The curvature of the energy in N for atoms coupled to cavities on two tetrahedra that share a corner

The bonds ⟨ij⟩ are 1–2, 1–3, 1–4, 2–3, 2–4, 3–4, 4–5, 4–6, 4–7, 5–6, 5–7, 6–7. N bosonic excitations hop by −Σ t(bᵢ†bⱼ + bⱼ†bᵢ). On sites 1, 2, 3, 5, 6 and 7 a two-level atom holds at most one, at energy δ, and elsewhere a cavity holds any number, at energy 0. With E(N) the lowest eigenvalue, is G = E(N + 1) + E(N − 1) − 2E(N) positive?
  (a) N = 2; t = 1; δ = −4
  (b) N = 2; t = 2 on 1–2, 1–3, 2–3, 5–6, 5–7, 6–7 and 1 elsewhere; δ = −1

Bounds are rounded outwards (lower ones down, upper ones up). Percentages come from the rounded numbers as printed.

(a) Take N = 1. Use the symmetric wavefunction ψ of the N positions, labelled by the sites' occupations. A hop from a site with n bosons then carries a factor n. No off-diagonal element is positive, so by Perron–Frobenius some ground state is nonnegative and has every symmetry. Up to the site permutations (1 5 2 6 3 7) and (1 2), the amplitudes (with their weights) are ψ₁ on 1000000 (6), ψ₂ on 0001000 (1). The weight w counts the configurations that share an amplitude, times N!/Π nᵢ!. H is symmetric for the squared norm Σ wψ², and ⟨H⟩ = Σ wψ(Hψ)/Σ wψ². On the amplitudes, H acts as
  (Hψ)₁ = −6ψ₁ − ψ₂
  (Hψ)₂ = −6ψ₁
For any positive ψ, the lowest level is a weighted average of the entry-by-entry ratios Hψ/ψ, as the overlap of ψ with that nonnegative ground state shows. So the least ratio is a lower bound (Barta), while ⟨H⟩ is an upper bound. ψ = (8, 7) gives Hψ = (−55, −48), with ratios of about −6.875, −6.86. The least gives E(1) ≥ −55/8 = −6.875, and ⟨H⟩ = (−2640 − 336)/(384 + 49) = −2976/433 ≤ −6.8729.

Take N = 2. The amplitudes (with their weights) are ψ₁ on 1100000 (12), ψ₂ on 1001000 (12), ψ₃ on 1000100 (18), ψ₄ on 0002000 (1). Now
  (Hψ)₁ = −10ψ₁ − 2ψ₂
  (Hψ)₂ = −2ψ₁ − 6ψ₂ − 3ψ₃ − ψ₄
  (Hψ)₃ = −2ψ₂ − 12ψ₃
  (Hψ)₄ = −12ψ₂
ψ = (15, 24, 40, 22) gives Hψ = (−198, −316, −528, −288), with ratios of about −13.2, −13.17, −13.2, −13.09. The least gives E(2) ≥ −66/5 = −13.2, and ⟨H⟩ = (−35640 − 91008 − 380160 − 6336)/(2700 + 6912 + 28800 + 484) ≤ −13.1927.

Take N = 3. The amplitudes (with their weights) are ψ₁ on 1110000 (12), ψ₂ on 1101000 (36), ψ₃ on 1100100 (108), ψ₄ on 1002000 (18), ψ₅ on 1001100 (54), ψ₆ on 0003000 (1). Now
  (Hψ)₁ = −12ψ₁ − 3ψ₂
  (Hψ)₂ = −ψ₁ − 10ψ₂ − 3ψ₃ − 2ψ₄
  (Hψ)₃ = −ψ₂ − 16ψ₃ − 2ψ₅
  (Hψ)₄ = −4ψ₂ − 6ψ₄ − 6ψ₅ − ψ₆
  (Hψ)₅ = −4ψ₃ − 2ψ₄ − 12ψ₅
  (Hψ)₆ = −18ψ₄
ψ = (6, 12, 21, 14, 18, 14) gives Hψ = (−108, −217, −384, −254, −328, −252), with ratios of about −18, −18.08, −18.29, −18.14, −18.22, −18. The least gives E(3) ≥ −128/7 ≥ −18.2858, and ⟨H⟩ = (−7776 − 93744 − 870912 − 64008 − 318816 − 3528)/(432 + 5184 + 47628 + 3528 + 17496 + 196) ≤ −18.2475.

Hence G ≥ −18.2858 − 6.875 − 2·(−13.1927) = 1.2246 and G ≤ −18.2475 − 6.8729 − 2·(−13.2) = 1.2796, a range of 4.4% of the uncertified numerical value 1.264. So G > 0, and at any chemical potential μ strictly between −6.3177 and −5.0931, E − μN is lower at N = 2 than at 1 or 3.

(b) Take N = 1. Up to the site permutations (1 5 2 6 3 7) and (1 2), the amplitudes (with their weights) are ψ₁ on 1000000 (6), ψ₂ on 0001000 (1). Now
  (Hψ)₁ = −5ψ₁ − ψ₂
  (Hψ)₂ = −6ψ₁
ψ = (1, 1) gives Hψ = (−6, −6), and the ratios are all equal, so E(1) = −6.

Take N = 2. The amplitudes (with their weights) are ψ₁ on 1100000 (12), ψ₂ on 1001000 (12), ψ₃ on 1000100 (18), ψ₄ on 0002000 (1). Now
  (Hψ)₁ = −6ψ₁ − 2ψ₂
  (Hψ)₂ = −2ψ₁ − 5ψ₂ − 3ψ₃ − ψ₄
  (Hψ)₃ = −2ψ₂ − 10ψ₃
  (Hψ)₄ = −12ψ₂
ψ = (6, 16, 24, 17) gives Hψ = (−68, −181, −272, −192), with ratios of about −11.33, −11.31, −11.33, −11.29. The least gives E(2) ≥ −34/3 ≥ −11.3334, and ⟨H⟩ = (−4896 − 34752 − 117504 − 3264)/(432 + 3072 + 10368 + 289) ≤ −11.3280.

Take N = 3. The amplitudes (with their weights) are ψ₁ on 1110000 (12), ψ₂ on 1101000 (36), ψ₃ on 1100100 (108), ψ₄ on 1002000 (18), ψ₅ on 1001100 (54), ψ₆ on 0003000 (1). Now
  (Hψ)₁ = −3ψ₁ − 3ψ₂
  (Hψ)₂ = −ψ₁ − 6ψ₂ − 3ψ₃ − 2ψ₄
  (Hψ)₃ = −ψ₂ − 11ψ₃ − 2ψ₅
  (Hψ)₄ = −4ψ₂ − 5ψ₄ − 6ψ₅ − ψ₆
  (Hψ)₅ = −4ψ₃ − 2ψ₄ − 10ψ₅
  (Hψ)₆ = −18ψ₄
ψ = (4, 12, 17, 24, 25, 30) gives Hψ = (−48, −175, −249, −348, −366, −432), with ratios of about −12, −14.58, −14.65, −14.5, −14.64, −14.4. The least gives E(3) ≥ −249/17 ≥ −14.6471, and ⟨H⟩ = (−2304 − 75600 − 457164 − 150336 − 494100 − 12960)/(192 + 5184 + 31212 + 10368 + 33750 + 900) ≤ −14.6124.

Hence G ≥ −14.6471 − 6 − 2·(−11.328) = 2.0089 and G ≤ −14.6124 − 6 − 2·(−11.3334) = 2.0544, a range of 2.2% of the numerical value 2.042. So G > 0, and at any chemical potential μ strictly between −5.328 and −3.3191, E − μN is lower at N = 2 than at 1 or 3.